Quantum free energy of three oscillators with biquadratic couplings at T = 1

With ħ and Boltzmann's constant 1, H = (p_x² + p_y² + p_z²)/2 + V on the whole of space, and V = (1/2)x² + 2y² + 2z² + (1/8)x²y² + (1/8)y²z² + (1/8)x²z². Bound F = −T ln Z, where Z = tr e^(−H/T).

Bounds are rounded outwards (lower ones down, upper ones up), and the gaps between them come from the printed numbers.

Take a Gaussian state centred at 0 with covariances [1, 0, 0; 0, 1/3, 0; 0, 0, 1/3] in position and [1, 0, 0; 0, 4/3, 0; 0, 0, 4/3] in momentum. By Wick, ⟨x²y²⟩ = 1/3, ⟨x²z²⟩ = 1/3, ⟨y²z²⟩ = 1/9, ⟨x²⟩ = 1, ⟨y²⟩ = 1/3 and ⟨z²⟩ = 1/3, so ⟨H⟩ = 11/6 + 1/24 + 1/24 + 1/72 + 1/2 + 2/3 + 2/3 = 271/72. The covariances' product has eigenvalues (n + ½)² = 4/9, 4/9, 1, and those Bose occupations give the entropy S = Σ[(n + 1)ln(n + 1) − n ln n] ≈ 1.9117. Any state has ⟨H⟩ − TS ≥ F (Gibbs–Bogoliubov), so F ≤ 1.8522.

Oscillator states |n,m,l⟩ of frequencies 1, 2 and 2 have ⟨H⟩ = (1/16)nm + (1/16)nl + (1/32)ml + (17/16)n + (131/64)m + (131/64)l + 325/128, whose lowest values are 2.539, 3.602, 4.586, 4.586, 4.664, 5.711, 5.711. By Peierls's inequality their Boltzmann factors sum to at most Z, so all those with n, m, l ≤ 9 together give F ≤ 1.8482.

From below, V = (1/2)x² + 2y² + 2z² + P with P = (1/8)(xy)² + (1/8)(yz)² + (1/8)(xz)² ≥ 0. Dropping P lowers every level, and leaves a harmonic well with floor 0 and ω² = 1, 4, 4. The floor plus Σ T ln(2 sinh(ω/2T)), about 0.041325 + 0.854587 + 0.854587, gives F ≥ 1.7504.

Now keep P, and let Π project on the harmonic well's states of few quanta. The levels of ΠHΠ bound F from above. Replacing P by the smaller PΠ(ΠPΠ)⁻¹ΠP (Bazley–Fox) bounds it from below, and changes only finitely many harmonic levels, so the rest sum exactly. Gaps are relative to the estimated mean energy above V's minimum, Δ ≈ 3.68.
quanta | states | F ≥ | F ≤ | gap/Δ | time
1 | 4 | 1.801 | 2.067 | 7.2% | <0.01 s
2 | 10 | 1.821 | 1.920 | 2.7% | <0.01 s
3 | 20 | 1.832 | 1.870 | 1.0% | 0.01 s
4 | 35 | 1.837 | 1.852 | 0.41% | 0.01 s
6 | 84 | 1.8405 | 1.8428 | 0.063% | 0.05 s
8 | 165 | 1.84107 | 1.84143 | 0.0098% | 0.2 s
11 | 364 | 1.841172 | 1.841194 | 0.00060% | 0.8 s
14 | 680 | 1.8411783 | 1.8411797 | 3.8×10⁻⁵% | 3 s
With 10 states the first levels lie in [2.5373, 2.5377], [3.594, 3.602], [4.579, 4.586], [4.579, 4.586], [4.64, 4.67], [5.55, 5.72], [5.69, 5.72].

These are the bounds on F over a range of temperatures, with each simple method's parameters chosen anew.
T | harmonic: F ≥ | 680 states | Gaussian: F ≤ | Peierls: F ≤
2 | −1.201 | [−0.951, −0.947] | −0.920 | −0.910
1 | 1.750 | [1.841, 1.842] | 1.853 | 1.849
1/2 | 2.408 | [2.456, 2.457] | 2.461 | 2.459
1/4 | 2.495 | [2.533, 2.534] | 2.537 | 2.536